Heat-bath dynamics of the Blume–Emery–Griffiths chain

Each site of an infinite chain has a spin +, 0 or −. There may be no bond +− or −+. A configuration's weight has a factor 4 for each bond ++ or −− and 4 for each spin 0. At rate 1 each site is redrawn given all the others. Bound the generator's gap Δ in equilibrium.

All bounds are rounded outwards (lower ones down, upper ones up). The percentage width comes from the printed bounds, as does the percentage after “at least”, which is rounded down.

Minus the generator is H = Σhᵢ, with projectors hᵢ = 1 − (conditional average over site i). In each context, with a dot for that site, the odds of +:0:− are
4:1:0 in +·+
1:1:0 in +·0 0·+
1:4:1 in 0·0
0:1:1 in 0·− −·0
0:1:4 in −·−
Elsewhere its value is forced.
The moves connect all fillings of 2 or more sites, so only constants are invariant.

Path coupling gives Δ ≥ κ if a one-site difference between two copies always heals faster, by κ, than it spreads. The same update rule extends to forbidden configurations, so the copies may pass through those. The difference heals at rate 1, and spreads at the total variation by which it shifts a neighbour's law. When the site beyond is +, 0, −, that is:
difference | either side | worst total
+/0 | 3/10, 1/3, 1/2 | 1
+/− | 4/5, 1/2, 4/5 | 8/5
0/− | 1/2, 1/3, 3/10 | 1
So κ = 1 − 8/5 = −3/5, which fails.

On 2 free sites (in parentheses) between fixed ones, the nonzero blocks of H are
+(++,+0,0+,00)+ (and 1 more with this spectrum): [[4,−2,−2,0], [−8,13,0,−5], [−8,0,13,−5], [0,−5,−5,10]]/10, eigenvalues 0, 7/10, 13/10, 2
+(++,+0,0+,00,0−)0 (and 3 more with this spectrum): [[21,−15,−6,0,0], [−15,30,0,−15,0], [−24,0,49,−20,−5], [0,−15,−5,25,−5], [0,0,−5,−20,25]]/30, characteristic polynomial x(x − 1)(x − 2)(60x² − 120x + 49), eigenvalues 0, (30 − √165)/30, 1, (30 + √165)/30, 2
+(+0,00,0−)− (and 1 more with this spectrum): [[1,−1,0], [−1,2,−1], [0,−1,1]]/2, eigenvalues 0, 1/2, 3/2
0(++,+0,0+,00,0−,−0,−−)0: [[6,−3,−3,0,0,0,0], [−3,8,0,−4,0,−1,0], [−3,0,8,−4,−1,0,0], [0,−1,−1,4,−1,−1,0], [0,0,−1,−4,8,0,−3], [0,−1,0,−4,0,8,−3], [0,0,0,0,−3,−3,6]]/6, eigenvalues 0, 1/2, 5/6, 7/6, 3/2, …

A short certificate, checked exactly, is M = 0.5{h₁,h₂} + 0.5{h₂,h₃} + {h₁,h₃} + ΣᵢΣ_P aᵢ(P) Pᵢ ≥ 0, where h = ΣP, with one projector P for each context:
context | a₁, a₂, a₃ | 1 − Σa
+·+, −·− | 0, 0.95, −0.02 | 0.07
+·0, −·0 | 0.26, 0.55, 0.12 | 0.07
0·+ | 0.1, 0.55, 0.28 | 0.07
0·0 | 0.32, 0.3, 0.31 | 0.07
0·− | 0.11, 0.55, 0.27 | 0.07
The anticommutators have total weight 1 at each distance up to 2, as in H², and farther terms commute and have products ≥ 0. So the translates of M add up to at most H² − 0.07H, and Δ ≥ 0.07.

The transfer matrix on +, 0, − is [[4,4,0], [1,4,1], [0,4,4]]. From (x − 4)(x² − 8x + 8) = 0 its top eigenvalue is 4 + 2√2, with left vector (1, 2.828, 1) and right (1, 0.7071, 1). Unrounded, these give P(++) = 0.146, P(+0) = 0.104, P(0+) = 0.104, P(00) = 0.293, P(0−) = 0.104, P(−0) = 0.104, P(−−) = 0.146, which add up to 1 before rounding.

Upper bounds. A test function Σₓe^(ikx)uₓ gives Δ ≤ f/S, its Dirichlet form over its variance, per site. Below, [w] is 1 where the string w occurs and 0 elsewhere. For u = spin at k = 0, f sums probability × rate × |change|² over one direction of each move that contributes: +(0→+)+ 0.02145 × 4/5 × 1; +(0→+)0 0.06066 × 1/2 × 1; 0(0→+)+ 0.06066 × 1/2 × 1; 0(0→+)0 0.1716 × 1/6 × 1; 0(−→+)0 0.04289 × 1/6 × 4; 0(−→0)0 0.04289 × 2/3 × 1; 0(−→0)− 0.06066 × 1/2 × 1; −(−→0)0 0.06066 × 1/2 × 1; −(−→0)− 0.08579 × 1/5 × 1. S is the Fourier sum of the covariances at all distances, and both come from unrounded values. The best few distinct bounds from each length of string, with k the best multiple of π/2 or π/3 for each u:
u | mean | covariance at distance 0, 1, … | k | S | f | Δ ≤
spin | 0 | 0.500, 0.293, 0.172 | 0 | 1.91 | 0.241 | 0.127
[+] | 0.250 | 0.188, 0.0839, 0.0447 | 0 | 0.5669 | 0.1136 | 0.201
[0] | 0.500 | 0.250, 0.0429, 0.00736 | 0 | 0.354 | 0.213 | 0.602
[+] − [0] | −0.250 | 0.688, 0.170, 0.0595 | 0 | 1.274 | 0.5392 | 0.424
[++] | 0.146 | 0.125, 0.0643, 0.0288 | 0 | 0.3839 | 0.1293 | 0.337
[+0] | 0.104 | 0.0928, −0.0107, −0.00184 | 0 | 0.0669 | 0.0529 | 0.791
[+++] | 0.0858 | 0.0784, 0.0429, 0.0221 | 0 | 0.2530 | 0.1248 | 0.494
[++0] | 0.0607 | 0.0570, −0.00368, −0.00368 | 0 | 0.04074 | 0.03396 | 0.834
Optimizing u on 2, 3, 4, 5, 6 sites (4, 10, 24, 58, 140 parameters, 0.1 s) gives Δ ≤ 0.1255, 0.1239, 0.1236, 0.1235, 0.1235 at k = 0.

Lower bounds. Let εₘ be the least nonzero level of m consecutive terms with the worst fixed boundary. Terms more than 1 apart commute, so their products are ≥ 0, and ‖h‖ ≤ 1. Squaring the block and adding its translates, as Knabe did, then gives Δ ≥ (mεₘ − 1)/(m − 1). Gosset and Mozgunov's weights j(m + 1 − j) on the terms give (28/27)(ε₆ − 3/28) at m = 6. More flexibly, a semidefinite program makes Σᵢⱼhᵢhⱼ/(m − |i − j|) − γΣhᵢ/m + Y⊗1 − 1⊗Y ≥ 0 on the block, where Y acts on the excited states of m − 1 terms, within each class of strings that they connect. Over all translates Y cancels and only distant products are missing, so H² ≥ γH and Δ ≥ γ.
m | largest matrix | εₘ ≥ | that boundary | Knabe | Gosset–Mozgunov | unknowns in Y | γ | seconds
2 | 7 | 1/2 | +…− | none | none | 9 | none | 0.02
3 | 17 | 0.3304 | 0…0 | none | 0.0422 | 79 | 0.0810 | 0.05
4 | 41 | 0.2551 | 0…0 | 0.0068 | 0.0655 | 528 | 0.110 | 0.2
5 | 99 | 0.2153 | 0…0 | 0.0191 | 0.0792 | 3244 | 0.1195 | 8
6 | 239 | 0.1916 | 0…0 | 0.0299 | 0.0875 | – | not run | 0.1

What mattered at m = 4. Each version of that inequality is limited by a worst block state (uncertified), whose products at distance 0, 1, … add up to about the best γ, in units of its energy. With Y = 0 it has 14, 36, 36, 14% of its energy on successive terms, whereas Y forces equal shares.
version | % of its energy in the leading contexts | products by distance | γ
Y = 0 | 0·0: 50, +·0: 11, 0·+: 11, 0·−: 11, the rest: 17 | 1.0000, −0.9967, 0.0066, 0.0004 | 0.0102
no products beyond distance 1 | 0·0: 50, +·0: 11, 0·+: 11, 0·−: 11, the rest: 17 | 1.0000, −0.9137 | 0.0863
full | 0·0: 39, +·0: 13, 0·+: 13, 0·−: 13, the rest: 22 | 1.000, −0.890, 0.0004, ≈0 | 0.110

So 0.1195 ≤ Δ ≤ 0.1235, a width of 3.2% of the upper bound. The level ε₆ exceeds Δ by at least 55%.